Cutting a C₂₄H₁₆ hydrocarbon with five hexagons into fragments: lower bounds in the extended Hubbard model

The molecule is C₂₄H₁₆, with the SMILES C=C1C2=CC=CC=C2C2=CC(C3=CC=CC=C3)=CC3=C2C1=CC=C3. Its 24 carbons, numbered in that order, have one π orbital each, and the 28 bonds are 1–2–…–17, 18–19–…–24, 2–21, 3–8, 9–20, 11–18, 12–17 and 19–24. The Hamiltonian is H = −t Σ hᵢⱼ + U Σ nᵢ↑nᵢ↓ + V Σ (nᵢ − 1)(nⱼ − 1), where hᵢⱼ = Σσ (c†ᵢσ cⱼσ + h.c.) hops along a bond. Here t = 1, U = 4 and V = 1 on the bonds, so energies are in units of t.

We bound E₀, the lowest energy of this finite lattice model with 24 π electrons, using interacting pieces of at most six atoms.

Bounds are rounded outwards (lower ones down, upper ones up). Gaps and percentages come from the printed numbers.

From above, the best determinant found, which breaks spin symmetry with |n↑ − n↓| up to 0.81, gives −15.864 and a matrix-product state of bond dimension 300 gives E₀ ≤ −18.484, with a hopping energy of −29.2. For a lower bound, put xᵢ = nᵢ − 1 and qᵢ = xᵢ²/2. Since Σxᵢ = 0, the on-site terms equal 4Σqᵢ. If H is cut into pieces, E₀ is at least the sum of their lowest eigenvalues, each taken over all electron numbers N and spins S (Anderson's bound).

Start with the bonds. Each term is shared equally among those of the 28 pieces that contain it. Like pieces share a row.

piece | how many | N, S | energy ≥
−h₁₂ + 4q₁ + (4/3)q₂ + x₁x₂ | 1 | 2, 0 | −1.3334
−h₂₃ + (4/3)(q₂ + q₃) + x₂x₃ | 8 | 2, 0 | −1.8403
−h₃₄ + (4/3)q₃ + 2q₄ + x₃x₄ | 10 | 2, 0 | −1.6943
−h₄₅ + 2(q₄ + q₅) + x₄x₅ | 9 | 2, 0 | −1.5616

So E₀ ≥ −1.3334 − 8×1.8403 − 10×1.6943 − 9×1.5616 = −47.0532. The pieces' ground states disagree: ⟨q₂⟩ is 0.154 in {1, 2} but 0.229 in {2, 21} (the symmetry-averaged trial state has 0.148). Moving a little of a term to the piece where it contributes the higher energy raises the sum.

The next table tunes the shares, then adds a free-electron piece that spans the whole graph (its minimum is −Σ|one-electron levels|), and then lets overlapping pieces trade terms Sᵢ·Sⱼ, xᵢxⱼ and longer hops that cancel in the sum. A piece that lies inside a larger one is dropped. A linking piece is a bond that those rings miss, with its neighbours if that makes at most six.

pieces | how many | atoms in each | equal | tuned | free piece | trades | gap/hopping energy | seconds
bonds | 28 | 2 | −47.06 | −46.89 | −30.76 | −30.76 | 42% | 5.4
stars (an atom and its neighbours) | 23 | 3–4 | −26.11 | −22.24 | −22.24 | −22.07 | 12% | 7.3
connected triples | 41 | 3 | −29.48 | −26.32 | −24.61 | −24.51 | 21% | 17
hexagons with linking pieces | 7 | 4–6 | −23.78 | −22.52 | −21.86 | −21.72 | 11% | 20
connected sets of four | 70 | 4 | −29.47 | −21.81 | −21.81 | −21.05 | 8.8% | 130
bonds with all their neighbours | 27 | 4–6 | −25.75 | −21.26 | −21.26 | −20.28 | 6.2% | 100

For the bonds with all their neighbours, the three steps remove 62%, 0% and 13% of the equal shares' gap. The connected sets of four end above the hexagons with linking pieces, although the latter have up to six atoms.

Here is a whole certificate on the hexagons with linking pieces, with the shares from the column “free piece” rounded. A piece's slack is its mean in the trial state less its bound.

piece | copies | N, S | energy ≥ | slack
−h₁₂ − 0.7h₂₃ − 0.6h₂,₂₁ + 4q₁ + 4.2q₂ + 0.5q₃ + 0.1q₂₁ + x₁x₂ + x₂x₃ + 0.9x₂x₂₁ | 1 | 3, 1/2 or 5, 1/2 | −1.694 | 0.252
−0.1(h₂,₂₁ + h₃₈) − 0.2(h₈₉ + h₂₀,₂₁) − 0.3h₉,₂₀ − 0.2q₂ + 0.4q₃ + 1.3(q₈ + q₂₀) + 2q₉ + 0.8q₂₁ + 0.1(x₂x₂₁ + x₃x₈) + x₈x₉ + 0.3(x₉x₂₀ + x₂₀x₂₁) | 1 | 5, 1/2 or 7, 1/2 | −0.589 | 0.568
−0.8h₃₄ − 0.5h₃₈ − (h₄₅ + h₅₆) − 0.9h₆₇ − 0.7h₇₈ + 3.1q₃ + 4(q₄ + q₅ + q₆ + q₇) + 2.7q₈ + x₃x₄ + x₄x₅ + x₅x₆ + x₆x₇ + x₇x₈ + 0.9x₃x₈ | 1 | 6, 0 | −3.394 | 0.312
−0.5h₉,₁₀ − 0.2(h₉,₂₀ + h₁₉,₂₀) − 0.6(h₁₀,₁₁ + h₁₁,₁₈ + h₁₈,₁₉) + 2q₉ + 3.7(q₁₀ + q₁₈) + 0.2q₁₁ + 2.1q₁₉ + 1.2q₂₀ + x₉x₁₀ + x₁₈x₁₉ + 0.7x₉x₂₀ + 0.2(x₁₀x₁₁ + x₁₁x₁₈) + 0.5x₁₉x₂₀ | 1 | 6, 0 | −1.868 | 0.499
−0.3(h₁₀,₁₁ + h₁₁,₁₈) − h₁₁,₁₂ − 0.6(h₁₂,₁₃ + h₁₂,₁₇) + 0.3(q₁₀ + q₁₃ + q₁₇ + q₁₈) + 3.8q₁₁ + 4.5q₁₂ + 0.8(x₁₀x₁₁ + x₁₁x₁₈) + x₁₁x₁₂ + 0.7(x₁₂x₁₃ + x₁₂x₁₇) | 1 | 6, 0 | −1.924 | 0.369
−0.4(h₁₂,₁₃ + h₁₂,₁₇) − (h₁₃,₁₄ + h₁₄,₁₅ + h₁₅,₁₆ + h₁₆,₁₇) − 0.5q₁₂ + 3.7(q₁₃ + q₁₇) + 4(q₁₄ + q₁₅ + q₁₆) + 0.3(x₁₂x₁₃ + x₁₂x₁₇) + x₁₃x₁₄ + x₁₄x₁₅ + x₁₅x₁₆ + x₁₆x₁₇ | 1 | 6, 0 | −3.560 | 0.104
−0.3h₁₉,₂₀ − 0.6h₁₉,₂₄ − 0.4h₂₀,₂₁ − 0.8h₂₁,₂₂ − (h₂₂,₂₃ + h₂₃,₂₄) + 1.9q₁₉ + 1.5q₂₀ + 3.1q₂₁ + 4(q₂₂ + q₂₃ + q₂₄) + 0.5x₁₉x₂₀ + x₁₉x₂₄ + x₂₁x₂₂ + x₂₂x₂₃ + x₂₃x₂₄ + 0.7x₂₀x₂₁ | 1 | 6, 0 | −2.837 | 0.458
−0.3(h₂₃ + h₂,₂₁ + h₇₈) − 0.2(h₃₄ + h₂₁,₂₂) − 0.4(h₃₈ + h₁₈,₁₉ + h₁₉,₂₄ + h₂₀,₂₁) − 0.1(h₆₇ + h₁₀,₁₁ + h₁₁,₁₈) − 0.8h₈₉ − 0.5(h₉,₁₀ + h₉,₂₀ + h₁₉,₂₀) | 1 | free | −6.126 | 0.946

So E₀ ≥ −1.694 − 0.589 − 3.394 − 1.868 − 1.924 − 3.560 − 2.837 − 6.126 = −21.992. The slacks add up to 3.508, which is this certificate's gap, and 27% of that lies in the free piece. The best entry in the table of all the cuts gives −20.28 ≤ E₀ ≤ −18.484.